A moment bootstrap for the spinless t–V model on the cross-linked ladder at n = 5/8

Spinless fermions move on an infinite one-dimensional lattice with sites A and B in each cell. Each cell's bonds, with the far end's cell offset in brackets, are of three types:
  α (legs): A–A(1), B–B(1), with t = 1, V = 4
  β (rungs): A–B, with t = 0.5, V = 2
  γ (diagonals): A–B(1), B–A(1), with t = −0.5, V = 2
Each site has five bonds.

  H = Σ_bonds [−t T_ij + V n_i n_j],

with T_ij = c†_i c_j + h.c. and n_i = c†_i c_i. There are n = 5/8 fermions per site, or 5/4 per cell, and e is the ground-state energy per site. Which families of operators raise the lower bound on e most?

Bounds on e are rounded outwards (lower ones down, upper ones up), and a tiny safety margin can shift even round values. Gaps and percentages come from the rounded bounds.

For any operators O_a, the matrix ⟨O_a† O_b⟩ is positive semidefinite. The expectation values (moments) of a ground state averaged over the symmetries of H obey this. So the least energy of all symmetric moments that do, and that have the given density, is a lower bound, which a sum of squares certifies. Sites are named by position, so B1 is site B of cell 1. The equation of motion
  [c(A1), H] = −[c(A0) + c(A2)] + 0.5 [c(B0) + c(B2)] − 0.5 c(B1) + 4 [n(A0) + n(A2)] c(A1) + 2 [n(B0) + n(B1) + n(B2)] c(A1)
suggests which O to try.

Positive density matrices on single bonds, kept throughout, give e ≥ 0.4374. At that optimum the amplitudes g = ⟨c†_i c_j⟩ around a site have Σg² = 5 × 0.375² ≈ 0.703, above Pauli's limit ⟨n⟩(1 − ⟨n⟩) = 0.625 × 0.375 ≈ 0.234. Operators are taken from windows: those of radius 0 to 7, counted in bonds, around the sites A0 B1 hold 2, 8, 12, 16, 20, 24, 28 and 32 sites. Taking as O every c_i and c†_i in the largest window gives 1.0923. With windows of radius 0, 1, 2, 3, 5 and 7 this bound is 0.4374, 1.0321, 1.0715, 1.0819, 1.0897 and 1.0923.

Upper bounds come from trial states. Uncorrelated sites, filled at random, have energy 175/64. A Hartree–Fock state in a quadrupled cell (densities that differ by up to 0.67 on equivalent sites) gives e ≤ 1.6890. Matrix-product states of bond dimension 16, 40 and 100 give e ≤ 1.6497, 1.6445 and 1.6435. A gap is the distance from a lower bound to 1.6435, relative to the energy 175/64 − 1.6435 ≈ 1.0909 gained over the uncorrelated sites.

Each round now tries every remaining family and keeps the best. One-site operators fill the window of radius 5, and the others that of radius 4, which has 46 bonds. Here a pair i, j is a bond; a triple i, j, k is any three connected sites; l is two bonds from i; ñ_i = n_i − ½. Adjoints are included. The 6-site ρ is the density matrix of the sites A0 B0 A1 B1 A2 B2. A ground state also has ⟨[H, O]⟩ = 0, which is tried for number-conserving O of low degree whose equation needs no new moments. Each entry is the rise of the rounded lower bound, in percent of the distance 0.5512 from 1.0923 to the upper bound, and 0 stands for anything under 0.05.
family | new moments at first | round 1 | round 2 | round 3
{n_i, c†_i c_j} | 210 | 64.7 | 0.1 | 0
c_i c_j | 78 | 48.9 | 0 | 0
ñ_i c_j | 349 | 85.5 | kept | kept
ñ_i ñ_j | 71 | 22.7 | 0 | 0
c_i c_j c_k | 385 | 22.7 | 0.1 | 0
c†_i c_l | 85 | 0 | 0 | 0
c_i c_l | 47 | 0 | 0 | 0
ñ_i c_l | 225 | 0 | 4.8 | 1.9
6-site ρ | 138 | 81.9 | 4.9 | kept
⟨[H, O]⟩ = 0 | 0 | no equations | no equations | 0.2
Once ñ_i c_j is in, the gain from ñ_i c_l grows from 0% to 4.8%. Most of what 6-site ρ offered in round 1 is also supplied by ñ_i c_j. Most of what {n_i, c†_i c_j} offered in round 1 is also supplied by ñ_i c_j.

In the ladder each row adds to those above it. The last columns are some uncertified means at one optimum. Sums and limits use their unrounded values.
added | moments | largest matrix | seconds for this solve alone | lower bound | gap | T_ij on α | T_ij on β | n_i n_j on β | T_ij on γ | n_i n_j on γ | Σg² | Pauli's limit
bonds only | 7 | 2 | <0.1 | 0.4374 | 111% | 0.750 | 0.750 | 0.250 | −0.750 | 0.250 | 0.703 | 0.234
c_i | 35 | 32 | <0.1 | 1.0923 | 51% | 0.528 | 0.297 | 0.250 | −0.110 | 0.250 | 0.168 | 0.234
ñ_i c_j | 384 | 124 | 1 | 1.5634 | 7.3% | 0.477 | 0.178 | 0.421 | −0.087 | 0.329 | 0.125 | 0.234
6-site ρ | 483 | 124 | 2 | 1.5904 | 4.9% | 0.480 | 0.187 | 0.417 | −0.075 | 0.341 | 0.127 | 0.234
ñ_i c_l | 945 | 188 | 8 | 1.6009 | 3.9% | 0.476 | 0.186 | 0.414 | −0.077 | 0.342 | 0.125 | 0.234
all the others at once | 2026 | 227 | 20 | 1.6047 | 3.6% | 0.482 | 0.177 | 0.416 | −0.073 | 0.343 | 0.127 | 0.234

From the bound 1.6009 after round 3, leaving out c_i costs 0.0448; ñ_i c_j costs 0.0422; 6-site ρ costs 0.0112; ñ_i c_l costs 0.0105.

The gap 0.0388 of the best bound splits among the terms of H by the difference of their uncertified means:
term | coefficient per site | mean in the bound | in the best trial state | part of the gap
T_ij on α bonds | −1 | 0.4818 | 0.4732 | 0.009
n_i n_j on α bonds | 4 | 0.2663 | 0.2695 | 0.013
T_ij on β bonds | −0.25 | 0.1768 | 0.1614 | 0.004
n_i n_j on β bonds | 1 | 0.4164 | 0.4195 | 0.003
T_ij on γ bonds | 0.5 | −0.0727 | −0.0670 | 0.003
n_i n_j on γ bonds | 2 | 0.3428 | 0.3465 | 0.007

Result: 1.6047 ≤ e ≤ 1.6435, a gap of 3.6%. The best mean-field energy found, 1.6890, is too high by 0.0455 to 0.0843.